Ground-state phase diagram of the hard-core lattice gas on the edge-decorated honeycomb lattice

The infinite edge-decorated honeycomb lattice has sites (2,0), (0,2) of type A and (3,0), (1,1), (0,3) of type B, repeated with periods (2,2) and (−2,4), with metric R² = x² + xy + y². Each site has an occupation n = 0 or 1, and H = Σ V nᵢnⱼ − Σ μ nᵢ, counting each pair once, with couplings labelled by symmetry class. No two particles may form a pair of class 1 or 2.

class | R² | example | pairs per site
1 | 1 | (2,0) to (1,1), A–B | 6/5
2 | 3 | (3,0) to (1,1), B–B | 6/5
3 | 4 | (2,0) to (0,2), A–A | 3/5

Bound the ground-state energy per site, E₀, for all real V₃, μ_A and μ_B.

With spatial averages θ = ⟨n⟩ and P = ⟨nᵢnⱼ⟩, the energy per site is E = −(2/5)μ_A θ_A − (3/5)μ_B θ_B + (3/5)V₃P₃. An inequality that holds in every state of a small cluster can be averaged over all the cluster's symmetry images. That makes it a linear constraint on these moments in any configuration, periodic or not. Below, a, b, c, … are the values on a cluster's sites, in order, and brackets give the classes of their pairs.

On the pair a (2,0), b (0,2) [types AA; in class 3], L₁ = ⟨a(1−b)⟩ = θ_A − P₃ ≥ 0.
On the straight row a (2,0), b (1,1), c (0,2) [types ABA; ab, bc excluded; ac in class 3], the integer N = a+b+c has ⟨N⟩ = 2θ_A + θ_B and ⟨N²⟩ = 2θ_A + θ_B + 2P₃, so (N−1)(N−2) ≥ 0 gives L₂ = 1 − 2θ_A − θ_B + P₃ ≥ 0.
On the centred triangle a (2,−1), b (2,0), c (3,0), d (1,1) [types BABB; all pairs excluded], only one particle fits, so L₃ = 1 − θ_A − 3θ_B ≥ 0.
On a (4,−4), b (6,−4), c (3,−3), d (0,−2), e (1,−2), f (2,−2), g (6,−2), k (2,−1), l (5,−1), m (−2,0), o (2,0), p (3,0), r (4,0), s (1,1), t (4,1), u (−2,2), v (−1,2), w (0,2), β (4,2), γ (0,3), ζ (0,4), η (2,4) [types AABABAABBAABABBABAABAA], add these lines, whose means follow the arrows:
  −(a + d + g + o + u + β + ζ) − 3(f + r + w) → −16θ_A
  −(c + e + l + t + v + γ) − 3(k + p + s) → −15θ_B
  ab + af + bg + df + dm + fo + gr + mu + or + ow + rβ + uw + wζ + βη + ζη → 15P₃
  ak + dk + gp + pβ + su + sζ − (bc + bl + em + mv + tη + γη) → 0, in a further class 4, with R² = 7
Over 41,472 allowed states the least sum is −9, so L₄ = 9 − 16θ_A − 15θ_B + 15P₃ ≥ 0.

These, with the obvious θ_B ≥ 0 and P₃ ≥ 0, enclose a polytope with 7 vertices. As E is linear, its least value at a vertex bounds E₀ from below.

vertex | k with Lₖ = 0 | θ_A | θ_B | P₃ | E
I | 1, 2, 3 | 1 | 0 | 1 | (3V₃ − 2μ_A)/5
II | 2 | 1/2 | 0 | 0 | −μ_A/5
III | 1, 3 | 0 | 1/3 | 0 | −μ_B/5
IV | 1 | 0 | 0 | 0 | 0
V | 2, 3, 4 | 3/7 | 4/21 | 1/21 | (V₃ − 6μ_A − 4μ_B)/35
VI | 2, 4 | 3/7 | 1/7 | 0 | (−6μ_A − 3μ_B)/35
VII | 3, 4 | 4/11 | 7/33 | 0 | (−8μ_A − 7μ_B)/55

Periodic structures realize these:
I: particles on type A and vacancies on type B.
II: particles only where x − y ≡ 1 mod 3 (5-site cell).
III: particles only where x − y ≡ 0 mod 6 (5-site cell).
IV: the empty lattice.

No structure was found for V, VI or VII, so the bounds do not meet everywhere. At μ_A = 1, μ_B = 1, V₃ = 1, for example, VII and II give −3/11 ≤ E₀ ≤ −1/5, a gap of 18% of the range of the realized vertices' energies, −1/5 to 1/5. A structure found away from the vertices narrows this gap. A realized vertex is a ground state wherever no adjacent vertex (in brackets) is lower:
I: μ_A ≥ 3V₃ (II), 2μ_A ≥ 3V₃ + μ_B (III), 2μ_A ≥ 3V₃ (IV), 2μ_A ≥ 5V₃ + μ_B (V).
II: 3V₃ ≥ μ_A (I), μ_A ≥ 0 (IV), μ_A ≥ 3μ_B (VI).
III: 3V₃ + μ_B ≥ 2μ_A (I), μ_B ≥ 0 (IV), μ_B ≥ 2μ_A (VII).
IV: 3V₃ ≥ 2μ_A (I), μ_A ≤ 0 (II), μ_B ≤ 0 (III).

The last table starts from the box in which each moment has its own range, and admits the Lₖ by cluster size. It counts the region's vertices and those that a structure realizes. The searches whose results were kept took 0.2 s, with candidate clusters and inequalities already listed.

inequalities | vertices | realized | relative volume
none | 8 | 2 | 25.7
up to 2 sites | 6 | 2 | 12.9
up to 3 sites | 4 | 3 | 2.14
up to 4 sites | 5 | 4 | 1.0004
up to 22 sites | 7 | 4 | 1.0000